What the relaxed density matrices get wrong

Example 1: silicon tetrafluoride, in the valence orbitals of 6-31G

Silicon tetrafluoride (F₄Si, SMILES F[Si](F)(F)F, with its heavy atoms numbered from the left). Its nuclei are fixed at these points, in Å:
F1 0.904 0.904 0.904
Si 0 0 0
F3 −0.904 −0.904 0.904
F4 0.904 −0.904 −0.904
F5 −0.904 0.904 −0.904
We keep 32 electrons in 20 localized RHF/6-31G valence orbitals, freeze 18 core electrons and leave out everything beyond the span of the intrinsic atomic orbitals (built on a minimal ANO-RCC basis). Filled in Hartree–Fock: 1 = sp(F1), 2 = p(F1), 3 = p′(F1), 4 = σ(F1–Si), 5 = σ(Si–F3), 6 = σ(Si–F4), 7 = σ(Si–F5), 8 = sp(F3), 9 = p(F3), 10 = p′(F3), 11 = sp(F4), 12 = p(F4), 13 = p′(F4), 14 = sp(F5), 15 = p(F5), 16 = p′(F5). Empty: 17 = s(Si), 18 = px(Si), 19 = py(Si), 20 = pz(Si).

H is the Hamiltonian in these orbitals, defined by its integrals rounded to doubles, and E₀ is its lowest singlet energy, in this finite basis and not the continuum. Energies are in millihartree, measured from the Hartree–Fock energy, rounded to −686.72220 hartree. Hartree–Fock means the solution that our iterations reach, which need not be the lowest. Bounds are proved, rounding errors included, and other numbers are only computed. The bounds are rounded outwards, and the windows between them come from the printed numbers. A solve can stop short of its optimum, usually by under 0.1 millihartree, so two solves of the same program can differ slightly.

A lower bound L comes from a semidefinite program that writes H − L as a sum of squares, plus terms that vanish at this electron number and spin. The P, Q and G conditions supply the squares O†O in which O is a sum of terms a_p a_q (P), of terms a†_p a†_q (Q), or of terms a†_p a_q and a constant (G). The T2′ condition supplies (C + u)†(C + u) + (C + v)(C + v)†, whose three-body parts cancel. Here C is a sum of cubic terms a†_p a_q a_r, and u and v are sums of single annihilators. The T1 condition supplies C†C + CC† with C a sum of terms a_p a_q a_r. For a singlet, T1 and T2′ each split by the spin of C, into a doublet and a quartet part. The quartet part of T2′ has no u or v, so it is plain T2. The dual program minimizes the energy over one- and two-electron density matrices that give the vanishing terms a zero mean and no allowed square a negative one. No real state need have these relaxed density matrices. A square's mean is a quadratic form in its coefficients, so each condition says that this form's matrix has no negative eigenvalue. To write it, we normal-order the terms with respect to Hartree–Fock, and count distinct products of spin-orbital operators as orthonormal.

An upper bound comes from a trial state, for which we try two or more choices of orbitals and starting point, suggested by a rough solve with the whole T2′ doublet, and keep the most promising. Apart from the bound, we compute the state's second-order perturbation correction, from a random sample of its terms if there are too many to sum. After the rough solve, each solve starts near the trial state's density matrices or from an earlier solution, so a relaxed value that hardly affects the lower bound can stay too close to the trial state's.

A selected-CI trial state of about 1.1 million determinants in localized orbitals gives E₀ ≤ −65.1, and second-order perturbation theory would lower its energy by 0.02. In the tables of lower bounds, each row adds its own conditions to P, Q and G. T2′ there means its doublet part. Some rows restrict the index triples pqr of C, but not u and v. Occupied means filled in Hartree–Fock. Before the bound comes the lowest eigenvalue of the added matrix at the relaxed density matrices of P, Q and G, in thousandths. A negative eigenvalue is a violation, and any above −0.05 is shown as 0.
conditions | T2′ triples | lowest eigenvalue | E₀ ≥ | window
(a) P, Q and G alone | 0 | – | −72.2 | 7.1
(b) T2 quartet | – | −1.8 | −69.5 | 4.4
(c) T2′ with a repeated index | 1160 | −1.3 | −71.4 | 6.3
(d) T2′ with p empty and q and r occupied, or the reverse | 1280 | −2.1 | −71.0 | 5.9
(e) T2′ in full | 8000 | −5.9 | −65.5 | 0.4

To see how each relaxation gets below the truth, we compare its density matrices with the trial state's, which are themselves only approximate. Write H as its Hartree–Fock energy plus the Fock operator and the repulsion, both normal-ordered with respect to Hartree–Fock. The class (pq|rs) holds the repulsion's terms that move one electron from q to p and another from s to r, and their adjoints, where f is a filled spin orbital and e an empty one. These are their means.
part of H | trial state | (a) | (b) | (c) | (d) | (e)
Fock operator | 83.7 | 100.7 | 96.4 | 98.3 | 100.4 | 84.8
(fe|fe), double excitations | −127.6 | −141.7 | −136.6 | −140.3 | −139.2 | −128.3
(fe|ef), exchange between a hole and a particle | 14.9 | 16.9 | 16.1 | 16.8 | 17.2 | 15.0
(ff|ee), attraction between a hole and a particle | −65.2 | −112.3 | −101.0 | −106.3 | −107.5 | −67.1
(ff|ff), scattering of two holes | 28.6 | 47.0 | 42.2 | 44.6 | 45.1 | 29.2
(ee|ee), scattering of two particles | 14.1 | 32.9 | 28.6 | 31.0 | 30.6 | 14.7
(ff|fe), a hole making a particle–hole pair | −13.9 | −15.3 | −14.8 | −15.0 | −16.9 | −14.0
(ee|fe), a particle making a particle–hole pair | 0.3 | −0.5 | −0.3 | −0.5 | −0.7 | 0.2
total, before rounding | −65.2 | −72.2 | −69.5 | −71.5 | −71.1 | −65.5
A total can fall slightly below its proved lower bound, as the relaxed density matrices aren't fully converged.

The Fock operator charges for moving electrons. These are the changes in occupation from Hartree–Fock, in thousandths, for some of the orbitals.
orbital | trial state | (a) | (b) | (c) | (d) | (e)
1 sp(F1) | −1.7 | −2.3 | −2.1 | −2.3 | −2.3 | −1.8
2 p(F1) | −3.7 | −4.7 | −4.5 | −4.5 | −4.6 | −3.8
4 σ(F1–Si) | −9 | −10 | −10 | −10 | −10 | −9
5 σ(Si–F3) | −9 | −10 | −10 | −10 | −10 | −9
17 s(Si) | 25 | 35 | 31 | 31 | 32 | 25
18 px(Si) | 16 | 18 | 17 | 18 | 18 | 16

Next we sort the amplitudes ⟨a†_a↑ a†_b↓ a_j↓ a_i↑⟩ of the double excitations by their size in the trial state. The entries are the sums of their squares, in thousandths.
size (leaving out those under 0.0003) | number | trial state | (a) | (b) | (c) | (d) | (e)
0.01 to 0.03 | 60 | 10.8 | 13.3 | 12.3 | 13.0 | 13.0 | 10.9
0.003 to 0.01 | 420 | 11.9 | 16.0 | 14.6 | 15.0 | 15.1 | 12.0
0.001 to 0.003 | 680 | 1.79 | 5.22 | 3.01 | 5.13 | 3.27 | 1.83
0.0003 to 0.001 | 1624 | 0.59 | 2.6 | 1.1 | 2.3 | 1.3 | 0.61

Last, in each class, some of the single means that P, Q and G get most wrong, if any is wrong by over 0.5 thousandths. Each is of a†_p↑ a†_r↓ a_s↓ a_q↑, normal-ordered and in thousandths, and comes after its coefficient (pq|rs) in H.

Double excitations:
p,q,r,s | (pq|rs) | trial state | (a) | (b) | (c) | (d) | (e)
2,18,2,18: p(F1), px(Si), p(F1), px(Si) | 23 | −10.9 | −14.8 | −13.6 | −14.1 | −14.0 | −11.1
3,20,3,20: p′(F1), pz(Si), p′(F1), pz(Si) | 23 | −10.7 | −14.6 | −13.4 | −13.9 | −13.9 | −11.0
4,18,6,18: σ(F1–Si), px(Si), σ(Si–F4), px(Si) | 1 | −0.4 | −4.6 | −2.2 | −5.1 | −2.2 | −0.4
5,17,6,17: σ(Si–F3), s(Si), σ(Si–F4), s(Si) | −2 | 1.7 | 5.8 | 3.2 | 4.7 | 2.8 | 1.7
5,20,6,20: σ(Si–F3), pz(Si), σ(Si–F4), pz(Si) | 0 | 0.2 | −4.2 | −1.2 | −2.1 | −0.8 | 0.2
5,20,7,19: σ(Si–F3), pz(Si), σ(Si–F5), py(Si) | 4 | −2.1 | −7.4 | −4.3 | −7.6 | −4.1 | −2.1

Attraction between a hole and a particle:
p,q,r,s | (pq|rs) | trial state | (a) | (b) | (c) | (d) | (e)
5,5,17,17: σ(Si–F3), σ(Si–F3), s(Si), s(Si) | 400 | −1.5 | −2.3 | −2.5 | −2.4 | −2.2 | −1.6
6,6,19,19: σ(Si–F4), σ(Si–F4), py(Si), py(Si) | 364 | −0.8 | −1.7 | −1.3 | −1.5 | −1.6 | −0.8

Scattering of two holes:
p,q,r,s | (pq|rs) | trial state | (a) | (b) | (c) | (d) | (e)
6,6,6,6: σ(Si–F4), σ(Si–F4), σ(Si–F4), σ(Si–F4) | 943 | 2.3 | 2.9 | 2.7 | 2.8 | 2.7 | 2.3

Scattering of two particles:
p,q,r,s | (pq|rs) | trial state | (a) | (b) | (c) | (d) | (e)
17,17,17,17: s(Si), s(Si), s(Si), s(Si) | 388 | 4.2 | 7.6 | 9.5 | 6.4 | 7.5 | 4.4
18,18,20,20: px(Si), px(Si), pz(Si), pz(Si) | 329 | 1.0 | 3.8 | 2.7 | 3.2 | 3.4 | 1.1

With P, Q and G alone, 7 of the 10 errors here that have a nonzero coefficient lower the energy. Over whole classes, that relaxation's errors are 17.0 in the Fock operator, −14.1 in the double excitations, 2.0 in the exchange, −47.1 + 18.4 + 18.8 = −9.9 in the attraction and scattering together, and −1.4 − 0.8 = −2.2 in the last two classes.

Example 2: gallane with its Ga–H4 bond stretched to 2.15 Å, in 6-31G*

The definitions and methods carry over from above, with every symbol now referring to this example.

Gallane (GaH₃, SMILES [GaH3]), with its Ga–H4 bond stretched from 1.57 to 2.15 Å. Its nuclei are fixed at these points, in Å:
Ga 0 0 −0.017
H2 0 −1.357 −0.8
H3 0 1.357 −0.8
H4 0 0 2.133
We keep 6 electrons in 24 localized RHF/6-31G* orbitals, and freeze 28 core electrons. Filled in Hartree–Fock: 1 = σ(Ga–H2), 2 = σ(Ga–H3), 3 = σ(Ga–H4). Empty: 4 = px(Ga), 5 = σ*(Ga–H2), 6 = σ*(Ga–H3), 7 = σ*(Ga–H4). Outer (empty, and beyond the valence shells): 8–21 = s, px, py, pz, dxy, dyz, dz², dxz, dx²−y², dxy′, dyz′, dz²′, dxz′, dx²−y²′ on Ga; 22 = s on H2; 23 = s on H3; 24 = s on H4.

Energies are in millihartree, measured from the Hartree–Fock energy, rounded to −1924.62669 hartree.

A selected-CI trial state of about 67,000 determinants in natural orbitals gives E₀ ≤ −84.7, and second-order perturbation theory would lower its energy by 0.01. Occupied means filled in Hartree–Fock, and outer orbitals are the empty ones beyond the valence shells.
conditions | T2′ triples | lowest eigenvalue | E₀ ≥ | window
(a) P, Q and G alone | 0 | – | −96.1 | 11.4
(b) T1 | – | −9.8 | −92.9 | 8.2
(c) T2′ with p empty and q and r occupied, or the reverse | 1512 | −9.2 | −92.9 | 8.2
(d) T2′ with q and r occupied | 216 | −7.1 | −93.3 | 8.6
(e) T2′ in full | 13824 | −20.6 | −85.1 | 0.4

part of H | trial state | (a) | (b) | (c) | (d) | (e)
Fock operator | 130.4 | 155.3 | 149.6 | 155.1 | 155.0 | 132.0
(fe|fe), double excitations | −162.1 | −183.8 | −177.7 | −176.4 | −177.2 | −162.7
(fe|ef), exchange between a hole and a particle | 21.5 | 27.3 | 25.4 | 27.1 | 26.7 | 21.7
(ff|ee), attraction between a hole and a particle | −147.7 | −233.9 | −209.2 | −224.6 | −222.4 | −150.6
(ff|ff), scattering of two holes | 39.1 | 72.0 | 63.6 | 67.8 | 65.9 | 39.9
(ee|ee), scattering of two particles | 43.0 | 80.3 | 68.7 | 74.9 | 74.5 | 44.0
(ff|fe), a hole making a particle–hole pair | −3.9 | −7.0 | −6.8 | −9.0 | −7.1 | −4.0
(ee|fe), a particle making a particle–hole pair | −5.0 | −6.2 | −6.4 | −7.9 | −8.6 | −5.2
total, before rounding | −84.8 | −96.0 | −92.8 | −92.9 | −93.3 | −85.0

These are the changes in occupation from Hartree–Fock, in thousandths, for some of the orbitals.
orbital | trial state | (a) | (b) | (c) | (d) | (e)
1 σ(Ga–H2) | −41 | −51 | −48 | −51 | −48 | −42
3 σ(Ga–H4) | −90 | −107 | −106 | −108 | −115 | −91
4 px(Ga) | 10 | 18 | 19 | 17 | 18 | 11
5 σ*(Ga–H2) | 27 | 34 | 30 | 33 | 34 | 27
7 σ*(Ga–H4) | 75 | 83 | 81 | 87 | 86 | 76
8 outer s(Ga) | 2.3 | 3.3 | 3.3 | 3.0 | 3.1 | 2.4
9 outer px(Ga) | 1.0 | 1.4 | 1.4 | 1.4 | 1.5 | 1.1
12 outer dxy(Ga) | 2.2 | 2.7 | 2.7 | 2.7 | 2.7 | 2.2
22 outer s(H2) | 2.5 | 2.8 | 2.9 | 2.7 | 2.7 | 2.5

Next we sort the amplitudes ⟨a†_a↑ a†_b↓ a_j↓ a_i↑⟩ of the double excitations by their size in the trial state.
size (leaving out those under 0.0003) | number | trial state | (a) | (b) | (c) | (d) | (e)
over 0.03 | 3 | 45.4 | 51.6 | 48.9 | 50.7 | 49.9 | 45.6
0.01 to 0.03 | 63 | 15.2 | 22.9 | 19.1 | 20.4 | 20.9 | 15.4
0.003 to 0.01 | 415 | 11.1 | 22.9 | 17.7 | 15.1 | 15.7 | 11.3
0.001 to 0.003 | 673 | 2.41 | 5.25 | 4.06 | 3.18 | 3.46 | 2.45
0.0003 to 0.001 | 657 | 0.28 | 1.3 | 0.69 | 0.47 | 0.44 | 0.29

Last, in each class, some of the single means that P, Q and G get most wrong.

Double excitations:
p,q,r,s | (pq|rs) | trial state | (a) | (b) | (c) | (d) | (e)
1,6,3,5: σ(Ga–H2), σ*(Ga–H3), σ(Ga–H4), σ*(Ga–H2) | −6 | 7.8 | 21.0 | 13.2 | 11.4 | 11.0 | 7.9
2,5,1,7: σ(Ga–H3), σ*(Ga–H2), σ(Ga–H2), σ*(Ga–H4) | −5 | 7.5 | 21.6 | 13.4 | 11.9 | 12.2 | 7.7
2,7,2,5: σ(Ga–H3), σ*(Ga–H4), σ(Ga–H3), σ*(Ga–H2) | −9 | 6.0 | 17.4 | 4.7 | 9.0 | 11.1 | 6.2
3,6,3,5: σ(Ga–H4), σ*(Ga–H3), σ(Ga–H4), σ*(Ga–H2) | −7 | 1.9 | 15.3 | 1.6 | 7.4 | 7.4 | 2.0
6,3,5,2: σ*(Ga–H3), σ(Ga–H4), σ*(Ga–H2), σ(Ga–H3) | −6 | 7.8 | 21.0 | 13.2 | 11.4 | 11.0 | 7.9
6,2,6,2: σ*(Ga–H3), σ(Ga–H3), σ*(Ga–H3), σ(Ga–H3) | 113 | −91.1 | −102.7 | −96.9 | −97.6 | −98.6 | −91.3

Exchange between a hole and a particle:
p,q,r,s | (pq|rs) | trial state | (a) | (b) | (c) | (d) | (e)
1,7,6,2: σ(Ga–H2), σ*(Ga–H4), σ*(Ga–H3), σ(Ga–H3) | 1 | 0.9 | 1.7 | 1.1 | 1.7 | 1.8 | 0.9
2,5,7,3: σ(Ga–H3), σ*(Ga–H2), σ*(Ga–H4), σ(Ga–H4) | 1 | 1.2 | 2.9 | 2.0 | 2.2 | 2.3 | 1.2
3,7,6,1: σ(Ga–H4), σ*(Ga–H4), σ*(Ga–H3), σ(Ga–H2) | 1 | 1.2 | 2.9 | 2.0 | 2.2 | 2.3 | 1.2

Attraction between a hole and a particle:
p,q,r,s | (pq|rs) | trial state | (a) | (b) | (c) | (d) | (e)
2,2,5,5: σ(Ga–H3), σ(Ga–H3), σ*(Ga–H2), σ*(Ga–H2) | 257 | −1.2 | −7.0 | −3.7 | −6.3 | −5.7 | −1.3
7,7,2,2: σ*(Ga–H4), σ*(Ga–H4), σ(Ga–H3), σ(Ga–H3) | 245 | −1.9 | −8.0 | −5.2 | −6.9 | −6.4 | −2.0

Scattering of two holes:
p,q,r,s | (pq|rs) | trial state | (a) | (b) | (c) | (d) | (e)
1,1,3,3: σ(Ga–H2), σ(Ga–H2), σ(Ga–H4), σ(Ga–H4) | 212 | 2.8 | 12.6 | 9.9 | 11.2 | 11.9 | 3.2
2,2,1,1: σ(Ga–H3), σ(Ga–H3), σ(Ga–H2), σ(Ga–H2) | 240 | 2.1 | 10.8 | 8.0 | 10.0 | 9.1 | 2.4

Scattering of two particles:
p,q,r,s | (pq|rs) | trial state | (a) | (b) | (c) | (d) | (e)
5,5,6,6: σ*(Ga–H2), σ*(Ga–H2), σ*(Ga–H3), σ*(Ga–H3) | 265 | 0.8 | 5.3 | 2.1 | 5.1 | 4.2 | 0.9
5,5,7,7: σ*(Ga–H2), σ*(Ga–H2), σ*(Ga–H4), σ*(Ga–H4) | 253 | 1.8 | 6.4 | 3.5 | 5.2 | 5.0 | 1.8

A hole making a particle–hole pair:
p,q,r,s | (pq|rs) | trial state | (a) | (b) | (c) | (d) | (e)
3,7,1,2: σ(Ga–H4), σ*(Ga–H4), σ(Ga–H2), σ(Ga–H3) | 2 | −0.1 | 1.5 | 0.8 | 1.2 | 1.0 | 0.0
3,3,7,3: σ(Ga–H4), σ(Ga–H4), σ*(Ga–H4), σ(Ga–H4) | −82 | 5.7 | 7.9 | 7.6 | 8.3 | 8.4 | 5.7

A particle making a particle–hole pair:
p,q,r,s | (pq|rs) | trial state | (a) | (b) | (c) | (d) | (e)
1,4,6,4: σ(Ga–H2), px(Ga), σ*(Ga–H3), px(Ga) | 10 | −0.9 | −2.0 | −1.7 | −2.3 | −1.8 | −1.0
1,7,7,6: σ(Ga–H2), σ*(Ga–H4), σ*(Ga–H4), σ*(Ga–H3) | 3 | 0.3 | 1.5 | 0.8 | 1.2 | 1.0 | 0.3
4,7,4,1: px(Ga), σ*(Ga–H4), px(Ga), σ(Ga–H2) | 7 | −1.5 | −3.2 | −2.8 | −4.1 | −3.0 | −1.7

With P, Q and G alone, 11 of the 20 errors here that have a nonzero coefficient lower the energy. Over whole classes, that relaxation's errors are 24.9 in the Fock operator, −21.7 in the double excitations, 5.8 in the exchange, −86.2 + 32.9 + 37.3 = −16.0 in the attraction and scattering together, and −3.1 − 1.2 = −4.3 in the last two classes.